Is there a complete gap above band 2 of a base-centred orthorhombic lattice with space group Ama2?

An atom in the infinite continuum has H = −∇² + V with

V = 2 cos y cos z − 2 cos y sin z + 2.5 sin x sin y cos z.

The coordinates are the phases bᵢ·r of the conventional cell's reciprocal basis, so ∇² = ∂x² + 1.5∂y² + 2∂z², with energies in units of ħ²b₁²/2m. Reciprocal vectors G = (h, j, l) have integer entries with j + l even, and |G|² = h² + 1.5j² + 2l². Bound Δ = min E₃(k) − max E₂(k), over the whole Brillouin zone of the primitive cell.

Bounds are rounded outwards (lower ones down, upper ones up), and squared distances are rounded up. Percentages and bounds on Δ come from the printed numbers, unless marked “before rounding” or “by slope”.

Term by term V ≥ −(2×1 + 2×1 + 2.5×1) = −6.5, and subdividing the cell proves V ≥ v = −3.5. Treated as separate oscillators (uncertified), the wells give Δ ≈ 1.7.

well at (in units of π) | per primitive cell | V | curvatures κ | quanta √(2κ) | lowest level
(1/2, 0.22, 0.86) | 2 | −3.49 | 1.45, 3.48, 8.74 | 1.70, 2.64, 4.18 | 0.77

Symmetry and time reversal leave 1/8 of the zone, a polyhedron with corners Γ = (0, 0, 0), (1/2, 0, 0), (0, 1, 0), (0, 1, 1/8), (0, 0, 7/8), (1/2, 1, 0), (1/2, 1, 1/8) and (1/2, 0, 7/8), where |k|² ≤ 57/32. Plane waves up to a cutoff give upper bounds. On the rest H(k) ≥ d(G) = (|G| − |k|max)² − 3.5. If every d exceeds 1.7, subtracting Σ V|G⟩⟨G|V/(d − 1.7) over them (Schur) gives a lower matrix, whose levels below 1.7 are lower bounds at every k. Where a coarse search puts the edges, the two matrices give:

G² up to | waves | least d | E₂ at (0, 1, 0) | E₃ at Γ
8 | 33 | (√9 − 1.33)² − 3.5 ≈ −0.7 | ≤ 0.788, no lower bound | ≤ 0.438, no lower bound
14 | 59 | (√15 − 1.33)² − 3.5 ≈ 3.0 | [0.264, 0.746] | [0.353, 0.421]
24.5 | 159 | (√25 − 1.33)² − 3.5 ≈ 10.0 | [0.6559, 0.6573] | [0.413800, 0.413828]
36 | 273 | (√38 − 1.33)² − 3.5 ≈ 19.9 | [0.656431, 0.656445] | [0.413815, 0.413817]

With 273 waves, the symmetry points and corners (not all listed) show that Δ ≤ 0.414 − 0.656 = −0.242:

k | levels for V = 0 | lower bands, roughly | E₂ | E₃
Γ | 0, 1 (×2) | −0.68 | [0.183, 0.184] | [0.413, 0.414]
(1/2, 0, 0) | 1/4 (×2), 9/4 (×2) | −0.44 | [−0.438, −0.437] | [1.502, 1.503]
(0, 1/2, 1/2) | 7/8 (×2), 15/8 (×4) | −0.32 | [0.456, 0.457] | [0.785, 0.786]
(1/2, 1/2, 1/2) | 9/8 (×4) | −0.17 | [0.019, 0.020] | [0.994, 0.995]
(0, 1, 0) | 3/2 (×2), 2 (×2) | 0.06 | [0.656, 0.657] | [1.147, 1.148]

In between, use that H(k) − |k|² is affine in k. Cut the domain into six cells and freeze the two lowest states of each centre. Their top Ritz value is at least E₂ and convex in k, so the corners prove E₂ ≤ 1.513:

corners | top Ritz value there
Γ, (0, 1, 0), (0, 1, 1/8), (1/2, 1, 1/8) | 1.060, 0.986, 0.982, 0.653
Γ, (0, 1, 0), (1/2, 1, 0), (1/2, 1, 1/8) | 0.902, 1.082, 0.550, 0.577
Γ, (0, 1, 1/8), (0, 0, 7/8), (1/2, 0, 7/8) | 0.705, 1.513, 1.161, 0.692
Γ, (0, 1, 1/8), (1/2, 1, 1/8), (1/2, 0, 7/8) | 0.694, 1.291, 0.740, 0.930
Γ, (1/2, 0, 0), (1/2, 1, 0), (1/2, 1, 1/8) | 0.423, −0.265, 0.730, 0.771
Γ, (1/2, 0, 0), (1/2, 1, 1/8), (1/2, 0, 7/8) | 0.382, −0.299, 0.973, 0.905

For E₃, cut the domain afresh, and in each cell add to the lower matrix a large multiple of the projector on the centre's two lowest states. That has rank two, so the least eigenvalue μ is still at most E₃. For any point c, μ − |k − c|² is concave in k, so its least value at the corners bounds the whole cell. With rounded entries this gives E₃ ≥ −0.011:

corners | μ there | c | squared distance to c | least difference
Γ, (0, 1, 0), (0, 1, 1/8), (1/2, 1, 1/8) | 0.365, 0.966, 0.949, 0.901 | (0.17, 0.35, 0.04) | 0.216, 0.666, 0.678, 0.758 | 0.143
Γ, (0, 1, 0), (1/2, 1, 0), (1/2, 1, 1/8) | 0.331, 0.861, 0.977, 0.935 | (0.17, 0.33, 0.04) | 0.196, 0.706, 0.786, 0.797 | 0.135
Γ, (0, 1, 1/8), (0, 0, 7/8), (1/2, 0, 7/8) | 0.359, 0.745, 0.967, 1.056 | (0.13, 0.34, 0.27) | 0.337, 0.713, 0.923, 1.043 | 0.013
Γ, (0, 1, 1/8), (1/2, 1, 1/8), (1/2, 0, 7/8) | 0.327, 0.735, 0.891, 1.030 | (0.13, 0.33, 0.27) | 0.327, 0.733, 0.853, 1.033 | −0.003
Γ, (1/2, 0, 0), (1/2, 1, 0), (1/2, 1, 1/8) | 0.317, 1.489, 0.883, 0.781 | (0.18, 0.37, 0.05) | 0.243, 0.313, 0.703, 0.709 | 0.072
Γ, (1/2, 0, 0), (1/2, 1, 1/8), (1/2, 0, 7/8) | 0.317, 1.496, 0.747, 1.069 | (0.26, 0.33, 0.22) | 0.328, 0.318, 0.749, 1.079 | −0.011

Conversely, E₂ ≥ 0.656431 at (0, 1, 0) and E₃ ≤ 0.413817 at Γ, so Δ ≤ −0.242614. The slack is the distance to that, as a share of its size. Now bisect the worst cell repeatedly, each half keeping its parent's bound if that is better. Here the corner values and distances aren't rounded. For comparison, the last column uses only that √(E + 3.5) has slope at most 1 in k, with at least as many cells.

cells | max E₂ ≤ | min E₃ ≥ | Δ ≥ | slack | time | Δ ≥, by slope
6 + 6 | 1.513 | −0.008 | −1.521 | 527% | 0.8 s | −7.933
8 + 8 | 1.291 | 0.024 | −1.267 | 422% | 1.3 s | −7.179
40 + 40 | 0.918 | 0.323 | −0.595 | 145% | 9.5 s | −3.752
200 + 200 | 0.672 | 0.413 | −0.259 | 6.8% | 51 s | −1.868
800 + 200 | 0.65685 | 0.41342 | −0.24343 | 0.34% | 76 s | −0.970

So −0.24343 ≤ Δ ≤ −0.242614, and the bands overlap. Before rounding, the cutoff's uncertainty in the two levels behind the upper bound makes up 1.7% of this interval. Discarding the cells whose bounds rule them out puts the maximum within 0.25 of (0, 1, 0) and the minimum within 0.25 of Γ, up to symmetry, so the overlap is indirect.

The same proof at other depths gives:

V scaled by | max E₂ | min E₃ | Δ
0.5 | [1.430, 1.445] | [0.842, 0.846] | [−0.603, −0.584]
1 | [0.656431, 0.65685] | [0.41342, 0.413817] | [−0.24343, −0.242614]
1.5 | [−0.288, −0.273] | [−0.226, −0.225] | [0.047, 0.063]
2 | [−1.347, −1.329] | [−1.011, −1.009] | [0.318, 0.338]

The gap opens between 1 and 1.5 times this depth.